When does a star of 2 + 30 + 1 relativistic bosons with masses 1, 2 and 10 collapse?

In the 3D continuum, H = Σ √(pᵢ² + mᵢ²) − GΣ mᵢmⱼ/rᵢⱼ, with ħ = c = 1. The bosons are 2 of mass 1 (A), 30 of mass 2 (B) and 1 of mass 10 (C). Bound G*, the coupling beyond which H has no lower bound.

Final and intermediate bounds are rounded outwards (lower ones down, upper ones up), with each t rounded up. Gaps come from the printed bounds.

1. Sharing out the pairs. By Kato's inequality, √(p² + m²) ≥ |p| ≥ 2/(πr) about any point. Split each pair's attraction between its two ends, and call a particle's total its load. Then H ≥ 0 if G times every load is at most 2/π. In units of G, the strengths total 1 for AA, 1740 for BB, 120 for AB, 20 for AC and 600 for BC.
Split evenly, each A carries (1 + 0.5·120 + 0.5·20)/2 = 35.5, B carries (1740 + 0.5·120 + 0.5·600)/30 = 70 and C carries (0.5·20 + 0.5·600) = 310. So G* ≥ 2/(π·310) ≥ 0.00205.
If A takes all of AB, A takes all of AC and B takes 0.87 of BC, each A carries (1 + 120 + 20)/2 = 70.5, B carries (1740 + 0.87·600)/30 = 75.4 and C carries (0.13·600) = 78. So G* ≥ 2/(π·78) ≥ 0.00816.

2. A collapsing state. √(p² + m²) ≤ |p| + m, and e^(−ar) has ⟨|p|⟩ = 8a/(3π). Clouds from e^(−ar) and e^(−br) have ⟨1/r₁₂⟩ = ab(a² + 3ab + b²)/(a + b)³, which is 5a/8 at a = b. Put A in e^(−λr), B in e^(−2λr) and C in e^(−5λr). The kinetic energy is at most the rest mass plus 536λ/(3π). The attraction is Gλ times 5·1/8 + 1740·5·2/8 + 120·2·(1² + 3·2 + 2²)/3³ + 20·5·(1² + 3·5 + 5²)/6³ + 600·2·5·(2² + 3·2·5 + 5²)/7³ ≥ 3324.4. If that wins, ⟨H⟩ → −∞ as λ grows, so G* ≤ 536/(3π·3324.4) ≤ 0.01711.

Result: 0.00816 ≤ G* ≤ 0.01711. Relative to the upper bound, 0.01711, the gaps are 88.0% (even split) and 52.3% (tuned split).

Below collapse, use √(p² + m²) ≥ t|p| + m√(1 − t²) with t ≥ πG·load/2, so that t|p| cancels each load. From above, ⟨√(p² + m²)⟩ ≤ √(⟨p²⟩ + m²). At G = 0.006, t = 0.665, 0.711, 0.736 puts the lowest energy above 2·√(1 − 0.665²) + 60·√(1 − 0.711²) + 10·√(1 − 0.736²) ≥ 50.45. Step 2's state at λ = 0.32 puts it below 2·√(0.32² + 1²) + 30·√(0.64² + 2²) + √(1.6² + 10²) − 0.006·0.32·3324.4 ≤ 68.85, against the rest mass 72.

Second case. The bosons are 2 of mass 1 (A), 30 of mass 3 (B) and 1 of mass 6 (C).

1. Sharing out the pairs. In units of G, the strengths total 1 for AA, 3915 for BB, 180 for AB, 12 for AC and 540 for BC.
Split evenly, each A carries (1 + 0.5·180 + 0.5·12)/2 = 48.5, B carries (3915 + 0.5·180 + 0.5·540)/30 = 142.5 and C carries (0.5·12 + 0.5·540) = 276. So G* ≥ 2/(π·276) ≥ 0.002306.
If A takes all of AB, A takes all of AC and B takes 0.73 of BC, each A carries (1 + 180 + 12)/2 = 96.5, B carries (3915 + 0.73·540)/30 ≤ 143.7 and C carries (0.27·540) = 145.8. So G* ≥ 2/(π·145.8) ≥ 0.004366.

2. A collapsing state. Put A in a state so wide that only its rest mass counts, B in e^(−2λr) and C in e^(−3λr). The kinetic energy is at most the rest mass plus 504λ/(3π). The attraction is Gλ times 3915·5·2/8 + 540·2·3·(2² + 3·2·3 + 3²)/5³ ≥ 5697.2. If that wins, ⟨H⟩ → −∞ as λ grows, so G* ≤ 504/(3π·5697.2) ≤ 0.009387.

Result: 0.004366 ≤ G* ≤ 0.009387. Relative to the upper bound, 0.009387, the gaps are 75.4% (even split) and 53.5% (tuned split).

At G = 0.003, t = 0.455, 0.678, 0.688 puts the lowest energy above 2·√(1 − 0.455²) + 90·√(1 − 0.678²) + 6·√(1 − 0.688²) ≥ 72.29. Step 2's state at λ = 0.43 puts it below 2 + 30·√(0.86² + 3²) + √(1.29² + 6²) − 0.003·0.43·5697.2 ≤ 94.42, against the rest mass 98.

Third case. The bosons are 2 of mass 2 (A), 30 of mass 3 (B) and 1 of mass 4 (C).

1. Sharing out the pairs. In units of G, the strengths total 4 for AA, 3915 for BB, 360 for AB, 16 for AC and 360 for BC.
Split evenly, each A carries (4 + 0.5·360 + 0.5·16)/2 = 96, B carries (3915 + 0.5·360 + 0.5·360)/30 = 142.5 and C carries (0.5·16 + 0.5·360) = 188. So G* ≥ 2/(π·188) ≥ 0.003386.
If A takes 0.73 of AB, A takes all of AC and B takes 0.61 of BC, each A carries (4 + 0.73·360 + 16)/2 = 141.4, B carries (3915 + 0.27·360 + 0.61·360)/30 ≤ 141.1 and C carries (0.39·360) = 140.4. So G* ≥ 2/(π·141.4) ≥ 0.004502.

2. A collapsing state. Put A in e^(−2λr), B in e^(−3λr) and C in e^(−4λr). The kinetic energy is at most the rest mass plus 784λ/(3π). The attraction is Gλ times 4·5·2/8 + 3915·5·3/8 + 360·2·3·(2² + 3·2·3 + 3²)/5³ + 16·2·4·(2² + 3·2·4 + 4²)/6³ + 360·3·4·(3² + 3·3·4 + 4²)/7³ ≥ 8675.6. If that wins, ⟨H⟩ → −∞ as λ grows, so G* ≤ 784/(3π·8675.6) ≤ 0.009589.

Result: 0.004502 ≤ G* ≤ 0.009589. Relative to the upper bound, 0.009589, the gaps are 64.7% (even split) and 53.1% (tuned split).

At G = 0.003, t = 0.667, 0.665, 0.662 puts the lowest energy above 4·√(1 − 0.667²) + 90·√(1 − 0.665²) + 4·√(1 − 0.662²) ≥ 73.19. Step 2's state at λ = 0.28 puts it below 2·√(0.56² + 2²) + 30·√(0.84² + 3²) + √(1.12² + 4²) − 0.003·0.28·8675.6 ≤ 94.49, against the rest mass 98.